Certified correlations of the spin-1 Heisenberg comb with biquadratic exchange

Each cell n ∈ ℤ has spins aₙ and bₙ of length 1 (ħ = 1), and

H = Σₙ [aₙ·aₙ₊₁ + aₙ·bₙ + 0.2 [(aₙ·aₙ₊₁)² + (aₙ·bₙ)²]].

Bound the mean of O = aₙ·aₙ₊₁, averaged over n, in every ground state, and then other correlations.

Bounds are rounded outwards (lower ones down, upper ones up). Widths come from the printed bounds.

The spectrum of O runs from −2 to 1. A matrix-product state of bond dimension χ = 48 has energy at most U = −1.6661 per cell. A ground state of H is a trial state for H + tΣₙO, so if that operator's energy is at least L(t), then t⟨O⟩ ≥ L(t) − U.

For t = 1, that operator is the sum of the translates of

K = a₁·a₂ + a₂·a₃ + 0.1 a₁·b₁ + 0.9 a₂·b₂ + 0.1 (a₁·a₂)² + 0.1 (a₂·a₃)² + 0.05 (a₁·b₁)² + 0.15 (a₂·b₂)².

The lowest sectors of K begin at −3.0585 for total spin 1, −3.037 for 2 and −2.907 for 3. So ⟨O⟩ ≥ (−3.059 + 1.6661)/1 ≥ −1.393.

For t = −0.5, take

K = 0.25 a₁·a₂ + 0.25 a₂·a₃ + 0.2 a₁·b₁ + 0.8 a₂·b₂ + 0.1 (a₁·a₂)² + 0.1 (a₂·a₃)² + 0.05 (a₁·b₁)² + 0.15 (a₂·b₂)².

The lowest sectors of K begin at −1.037 for total spin 0, −1.190 for 1 and −1.137 for 2. So ⟨O⟩ ≤ (−1.190 + 1.6661)/(−0.5) ≤ −0.952.

Averaged over translations, any state's density matrix on the consecutive sites a₁, b₁, a₂, b₂, a₃, b₃, a₄ (written a₁…a₄) has equal marginals on its first and last five spins. Minimizing the energy over all such matrices, at round values of t picked with hindsight from the optimization below, gives:

t | L(t) | ⟨O⟩
−1 | −0.951 | ≤ −0.715
−0.5 | −1.168 | ≤ −0.996
−0.2 | −1.4804 | ≤ −0.928
0.5 | −2.322 | ≥ −1.312
1 | −2.970 | ≥ −1.304
2 | −4.324 | ≥ −1.329

With t optimized for each side, and shown rounded, the interval closes as follows. Each row rests on separate certificates, which are not printed. Widths are fractions of the operator's spectral range.

best cluster tried of each length, by L(0) | L(0) | best t (lower, upper) | ⟨O⟩ | width | time
a₁b₁a₂ | −1.969 | 2.03, −0.725 | −1.853 to −0.876 | 33% | 0.2 s
a₁…b₂ | −1.969 | 2.03, −0.723 | −1.853 to −0.876 | 33% | 0.06 s
a₁…a₃ | −1.754 | 1.53, −0.549 | −1.381 to −0.957 | 14% | 0.2 s
b₁…a₄ | −1.722 | 0.959, −0.4724 | −1.321 to −0.984 | 11% | 0.2 s
a₁…a₄ | −1.710 | 0.798, −0.43 | −1.302 to −1.000 | 10% | 1 s

Without any U, a₁…a₄ allows −1.501 to 1; with U = −1.19999 (χ = 1), −1.472 to −0.306; with U = −1.588 (χ = 2), −1.367 to −0.849; with U = −1.651 (χ = 4), −1.319 to −0.967; with U = −1.6598 (χ = 8), −1.310 to −0.986.

The same method bounds other means. The last two columns, from the density matrix that gives L(0) and from the trial state, are uncertified.

operator | spectral range | proved on a₁…a₄ | width | at L(0) | trial state
aₙ·aₙ₊₁ | 3 | −1.302 to −1.000 | 10% | −1.174 | −1.125
aₙ·bₙ | 3 | −1.642 to −1.264 | 13% | −1.467 | −1.458
(aₙ·aₙ₊₁)² | 3 | 1.854 to 2.352 | 17% | 2.113 | 2.049
(aₙ·bₙ)² | 3 | 2.111 to 2.982 | 29% | 2.546 | 2.540
bₙ·aₙ₊₁ | 3 | 0.738 to 0.987 | 8.3% | 0.915 | 0.875
(bₙ·aₙ₊₁)² | 3 | 1 to 1.101 | 3.4% | 1.011 | 1.011
bₙ·bₙ₊₁ | 3 | −1.304 to −0.729 | 19% | −1.175 | −1.049
bₙ·aₙ₊₂ | 3 | −1.145 to −0.509 | 21% | −0.867 | −0.730
aₙ·aₙ₊₂ | 3 | 0.548 to 0.976 | 14% | 0.852 | 0.684

These averages over n have consequences. The spins aₙ and bₙ are entangled for at least some n, as −1.264 < −1, the limit for separable states.